Entropy of the four-colouring problem on the prismatic pentagonal lattice

The infinite prismatic pentagonal lattice has sites A, B and C in each cell (x,y). The bonds are A–B, A–B(−1,0), A–C(0,−1), B–C, C–C(1,0) and their translates, where a bare letter means cell 0. Each site has one of the colours a, b, c, d, and δᵢⱼ is 1 for equal colours and 0 otherwise. The Boltzmann weight has a factor (1 − δᵢⱼ) for each bond. Z sums these weights on a box of N sites with free boundaries. Bound p = lim (ln Z)/N, the entropy per site.

Bounds are rounded outwards (lower ones down, upper ones up). Gaps and percentages come from the printed numbers.

Label sublattices by x mod 2, and give the states a, b, c, d independent probabilities (0, 0, 1/2, 1/2) on A₀; (0, 0, 0, 1) on A₁; (0, 1, 0, 0) on B₀; (1, 0, 0, 0) on B₁ and C₀; (0, 1/2, 1/2, 0) on C₁, which breaks no exclusion. No state has an entropy above p, so p ≥ 0.2310.

Order the sites by y, then x, then letter, and write the weight as a product of one factor W per site, which depends on that site and on a few earlier ones, its shield. Summing over the last site turns its W into a number R(shield), and so on backwards, so each site multiplies Z by between min R and max R. Moving a positive factor from some sites in one W to their translates in another leaves p unchanged, and can make R more even. Each site is numbered 0, and its shield 1, 2, … is the first k of its list, but always includes those before the semicolon, with which it interacts.
A: B(−1,0), C(0,−1); C(−1,0), C(1,−1), C(2,−1), C(3,−1), C(4,−1), C(−2,0)
B: A; C(−1,0), C(1,−1), C(2,−1), C(3,−1), C(4,−1), C(−2,0), C(5,−1)
C: B, C(−1,0); C(2,−1), C(1,−1), C(3,−1), C(4,−1), C(−2,0), C(5,−1)
Shield states are listed up to permuting the colours. States that break an exclusion within the shield cannot occur, and are left out.

With nothing moved, only the sites that interact with site 0 matter.
A: W = (1 − δ₀₁)(1 − δ₀₂), so R(aa) = 3, R(ab) = 2.
B: W = (1 − δ₀₁), and R = 3 always.
C: W = (1 − δ₀₁)(1 − δ₀₂), so R(aa) = 3, R(ab) = 2.
Hence 2 × 3 × 2 ≤ e^(3p) ≤ 3 × 3 × 3, and 0.828 ≤ p ≤ 1.099.

At k = 2, move factors from 1,2 of C to 0,2 of B.
A: W = (1 − δ₀₁)(1 − δ₀₂), so R(aa) = 3, R(ab) = 2.
B: W = (1 − δ₀₁) · (3/2)^δ₀₂, so R(aa) = 3, R(ab) = 3/2 + 2 = 7/2.
C: W = (1 − δ₀₁)(1 − δ₀₂) · (2/3)^δ₁₂, and R = 3×2/3 = 2 always.
Hence 2 × 3 × 2 ≤ e^(3p) ≤ 3 × 7/2 × 2, and 0.828 ≤ p ≤ 1.015.

At k = 3, move factors from 1,2 of A to 0,3 of B; 1,2 of B to 0,3 of A and 1,2 of C to 0,2 of B.
A: With the exclusion already obeyed on 1–3, W = (1 − δ₀₁)(1 − δ₀₂) · (5/7)^δ₁₂ · (6/7)^δ₀₃, so R(aab) = 30/49 + 2×5/7 = 100/49, R(abb) = 2, R(abc) = 6/7 + 1 = 13/7.
B: W = (1 − δ₀₁) · (7/5)^δ₀₃ · (7/6)^δ₁₂ · (3/2)^δ₀₂, so R(aaa) = R(aba) = 3×7/6 = 7/2, R(aab) = 49/30 + 2×7/6 = 119/30, R(abb) = 21/10 + 2 = 41/10, R(abc) = 3/2 + 7/5 + 1 = 39/10.
C: W = (1 − δ₀₁)(1 − δ₀₂) · (2/3)^δ₁₂, and R = 3×2/3 = 2 always.
Hence 13/7 × 7/2 × 2 ≤ e^(3p) ≤ 100/49 × 41/10 × 2, and 0.854 ≤ p ≤ 0.940.

At k = 4, move factors from 1,2 of A to 0,3 of B; 1,4 of A to 0,4 of B; 2,3 of A to 4,0 of C; 1,2 of B to 0,3 of A; 1,3 of B to 0,4 of A; 2,3 of B to 0,3 of C and 1,2 of C to 0,2 of B.
A: With the exclusion already obeyed on 1–3 and 2–4, W = (1 − δ₀₁)(1 − δ₀₂) · (19/30)^δ₁₂ · (12/13)^δ₁₄ · (15/16)^δ₂₃ · (19/22)^δ₀₃ · (11/13)^δ₀₄, so R(aabb) = 0.463 + 2×0.633 = 1.729, R(aabc) = 0.547 + 0.536 + 0.633 = 1.716, R(abba) = R(abbc) = R(abcc) = 2×0.8654 ≈ 1.731, R(abca) = 0.797 + 0.923 = 1.720, R(abcd) = 0.864 + 0.846 = 1.710.
B: With the exclusion already obeyed on 3–4, W = (1 − δ₀₁) · (30/19)^δ₀₃ · (13/12)^δ₀₄ · (22/19)^δ₁₂ · (13/11)^δ₁₃ · (25/26)^δ₂₃ · (25/17)^δ₀₂, so R(aaab) = 4.057, R(aaba) = 4.144, R(aabc) = 4.241, R(abab) = 1.8828 + 2×1.1818 ≈ 4.246, R(abac) = 4.200, R(abba) = 4.156, R(abbc) = 4.236, R(abca) = 1.471 + 1.579 + 1 = 4.050, R(abcb) = 4.172, R(abcd) = 4.133.
C: With the exclusion already obeyed on 3–4, W = (1 − δ₀₁)(1 − δ₀₂) · (16/15)^δ₀₄ · (26/25)^δ₀₃ · (17/25)^δ₁₂, so R(aaab) = 2.085, R(aaba) = 2.067, R(aabc) = 0.7072 + 0.7253 + 0.6800 ≈ 2.113, R(abab) = R(abba) = 2 = 2.000, R(abac) = R(abbc) = 2.067, R(abca) = R(abcb) = 2.040, R(abcd) = 2.107.
Hence, rounding outwards, 1.709 × 4.049 × 2.000 ≤ e^(3p) ≤ 1.731 × 4.247 × 2.113, and 0.875 ≤ p ≤ 0.915.

Next, arbitrary moved factors are optimized for each side separately, the lower one by a local search. The upper bound is then the Markov entropy decomposition, which replaces the entropy per site by that of a site given its shield. Gaps are relative to Δ ≈ 0.898, the midpoint of the best bounds.
k | shield states | p ≥ | p ≤ | gap/Δ | time
1 | 5 | 0.828 | 1.099 | 30% | 0.05 s
2 | 6 | 0.828 | 1.015 | 21% | 0.07 s
3 | 13 | 0.856 | 0.927 | 7.9% | 0.1 s
4 | 27 | 0.8955 | 0.9004 | 0.55% | 0.09 s
5 | 71 | 0.8974 | 0.9000 | 0.29% | 0.1 s
6 | 203 | 0.8975 | 0.9000 | 0.28% | 0.1 s
7 | 599 | 0.89822 | 0.89868 | 0.051% | 0.3 s
8 | 1,787 | 0.89833 | 0.89854 | 0.023% | 4 s

Adding C(1,−1) for A, C(2,−1) for B and C(1,−1) for C at k = 4 divides the gap by 14, while adding C(3,−1) for A, C(4,−1) for B and C(4,−1) for C at k = 6 removes 3.8% of it. The Bethe approximation, 0.9068, lies 0.92% of Δ above the best upper bound. At k = 7, the upper bound is 1.099 with nothing moved, no better with one-site factors, 0.90462 with pairs, 0.89968 with triples and 0.89868 with four-site factors, as with all factors.